Josephson array at offset charge 2/5 on the square tube: moment bootstrap

On the infinite square tube (four legs, joined by a ring of rungs at every step), each site has a phase θ and an integer charge n = −i∂/∂θ. A site has 2 leg bonds and 2 rung bonds. With ν = n − 2/5 and θ_ij = θ_i − θ_j,
H = ½ Σ ν_i² − (2/3) Σ_leg cos θ_ij − (1/6) Σ_rung cos θ_ij.
Bound the ground-state energy per site, e.

Bounds and proved ranges are rounded outwards (lower ends down, upper ends up). Gaps come from the rounded bounds.

A first lower bound is an uncertainty relation. Let C + iS = (2/3) Σ_leg exp i(θ − θ_j) + (1/6) Σ_rung exp i(θ − θ_j) around a site, so that C² + S² ≤ 25/9. For A = ν − i(1/2)S, A†A ≥ 0 reads ν² ≥ ½C − ¼S². A site's energy is at least ½ν² − ½C ≥ (1/8)C² − ¼C − 25/72, so e ≥ −17/36. Using instead ν² ≥ 0.16 and C ≤ 5/3 gives −113/150.

Trial states give the upper bounds −0.2433 from a mean-field product with ⟨n⟩ = 0.41 and |⟨exp iθ⟩| = 0.75; −0.2602 from a product of clusters of 3 sites; −0.2517, −0.2631, −0.2706 and −0.2722 from matrix-product states of bond dimension 2, 4, 8 and 12.

The bootstrap works with the moments of a large periodic lattice's ground state, which stays a ground state when averaged over the space group, complex conjugation and the global phase. Let 1 be a neighbour of site 0 across a leg bond and 2 be a neighbour across a rung bond, with a prime for another such neighbour, and average over the choices. Products are Weyl-ordered. Then
e = ½⟨ν²⟩ − (2/3)⟨cos(θ₀ − θ₁)⟩ − (1/6)⟨cos(θ₀ − θ₂)⟩.
Minimizing this under constraints that the ground state obeys gives a lower bound. For any operators O, the matrix ⟨O†O′⟩ is positive (positivity), and ⟨[H, O]⟩ = 0 (stationarity). As no O can lower the energy, the matrix G(O, O′) = ½⟨O†[H, O′] + O′†[H, O]⟩ is positive too (stability). For example,
⟨[H, ν₀ exp i(θ₀ − θ₁)]⟩ = −1/3 − (1/3)⟨cos(θ₁ − θ₁′)⟩ − (1/6)⟨cos(θ₁ − θ₂)⟩ − ⟨ν₀ν₁ cos(θ₀ − θ₁)⟩ + ⟨ν₀² cos(θ₀ − θ₁)⟩ + (1/3)⟨cos(2θ₀ − 2θ₁)⟩ + (1/3)⟨cos(2θ₀ − θ₁ − θ₁′)⟩ + (1/6)⟨cos(2θ₀ − θ₁ − θ₂)⟩ = 0
⟨[H, ν₀ exp i(θ₀ − θ₂)]⟩ = −1/12 − (2/3)⟨cos(θ₁ − θ₂)⟩ − (1/12)⟨cos(θ₂ − θ₂′)⟩ − ⟨ν₀ν₂ cos(θ₀ − θ₂)⟩ + ⟨ν₀² cos(θ₀ − θ₂)⟩ + (1/12)⟨cos(2θ₀ − 2θ₂)⟩ + (2/3)⟨cos(2θ₀ − θ₁ − θ₂)⟩ + (1/12)⟨cos(2θ₀ − θ₂ − θ₂′)⟩ = 0
G(exp(iθ), exp(iθ)) = 1/2 + ⟨ν⟩
G(exp(−iθ), exp(−iθ)) = 1/2 − ⟨ν⟩
G(exp i(θ₀ − θ₁), exp i(θ₀ − θ₁)) = 1

The first rung is positivity for the operators 1, ν₀, and ν_j and exp ±iθ_0j for the 4 neighbours j of site 0. Later rungs add stationarity and stability, which grow with the moments in use, and these groups of operators (not counting any that the first rung has):
phases (28 operators): exp iθ within four steps
far (31 operators): ν and exp iθ_ij on bonds with an end within one step
two-step (26 operators): exp iθ_ik for two-step paths ijk that contain site 0
doubles (44 operators): exp 2iθ_ij on bonds at site 0, and exp ±i(θ_ji + θ_jk) for paths ijk that contain site 0
kicks (52 operators): exp iθ_i times 1, ν_i, ν_j or exp iθ_ij, and adjoints, on the same bonds
currents (16 operators): ν_i exp ±iθ_ij there
integers: ⟨O†N(N − 1)O′⟩ is positive for phase factors O, as N = n₀ or n₀ + n_j is a whole number
Each dual certificate is checked in interval arithmetic. Its residual is controlled by a priori bounds from ⟨ν²⟩ ≤ 1.9, which holds because e is at most the energy of n = 0.

Each row keeps the earlier constraints. Where there was a choice, the first column shows the gap that each candidate would leave, and the best was taken. Gaps to −0.2722 are relative to the best trial state's gain over the state n = 0, which is 0.08 + 0.2722 = 0.3522.
gap if added | added | moments | largest matrix | e ≥ | gap | seconds (other candidates excluded)
– | first rung | 23 | 14 | −0.4005 | 36% | 0.01
phases 36%, far 31%, two-step 28%, doubles 22%, kicks 20%, currents 20%, integers 36%, stationarity 36%, stability 36% | kicks | 85 | 26 | −0.3413 | 20% | 0.05
phases 19%, far 17%, two-step 18%, doubles 20%, currents 20%, integers 20%, stationarity 19%, stability 20% | far | 134 | 45 | −0.3322 | 17% | 0.08
phases 17%, two-step 16%, doubles 17%, currents 15%, integers 17%, stationarity 16%, stability 17% | currents | 191 | 61 | −0.3242 | 15% | 0.1
phases 15%, two-step 14%, doubles 12%, integers 13%, stationarity 13%, stability 15% | doubles | 470 | 105 | −0.3153 | 12% | 0.5
phases 12%, two-step 11%, integers 12%, stationarity 12%, stability 12% | two-step | 645 | 131 | −0.3114 | 11% | 1
phases 11%, integers 11%, stationarity 11%, stability 11% | integers | 848 | 131 | −0.3099 | 11% | 1
phases 11%, stationarity 10%, stability 11% | stationarity | 848 | 131 | −0.3088 | 10% | 1
phases 10%, stability 10% | phases | 901 | 131 | −0.3088 | 10% | 2
– | stability | 1051 | 131 | −0.3088 | 10% | 2
The last rung has 77 stationarity equations. Its gap is 14% without currents, 12% without far, 11% without two-step, 11% without integers, 11% without doubles, 11% without stationarity and still 10% without any one of stability, phases or kicks.

Some optimal moments of the first and last rungs follow. They are uncertified, and quantities at an optimum use their unrounded values. Extremizing a moment on the last rung, with the energy held below the best trial state's, proves a range for it. A dash marks a first-rung moment that isn't in e.
moment | first rung | last rung | proved range
⟨ν⟩ | – | −0.01 | −0.17 to 0.19
⟨ν²⟩ | 0.31 | 0.44 | 0.37 to 0.60
⟨cos(θ₀ − θ₁)⟩ | 0.68 | 0.65 | 0.56 to 0.70
⟨cos(θ₀ − θ₂)⟩ | 0.63 | 0.59 | 0.28 to 0.67
⟨ν₀ν₁⟩ | – | −0.13 | −0.25 to −0.02
⟨cos(2θ₀ − 2θ₁)⟩ | – | 0.18 | 0.08 to 0.23
The mean charge ⟨n⟩ = ⟨ν⟩ + 2/5 is strictly between 0 and 1, which excludes a Mott insulator of integer filling. In all, −0.3088 ≤ e ≤ −0.2722. Fitted to the last rung's moments, the operator A ≈ ν₀ + 0.01 − 0.49i Σ_leg sin θ_0j − 0.25i Σ_rung sin θ_0j + 0.072i Σ_leg sin 2θ_0j + 0.041i Σ_rung sin 2θ_0j has ⟨A†A⟩ = 0.012 before rounding, against 0.44 for its first term alone, so its square is a nearly tight constraint.

With kicks, far, currents, doubles and two-step added, at other Josephson couplings:
factor | e ≥ | trial state's e | ⟨ν⟩
1/4 | −0.018 | 0.048 | −0.36 to 0.36
1/2 | −0.084 | −0.043 | −0.29 to 0.29
2 | −0.889 | −0.858 | −0.25 to 0.25
4 | −2.199 | −2.137 | −0.36 to 0.36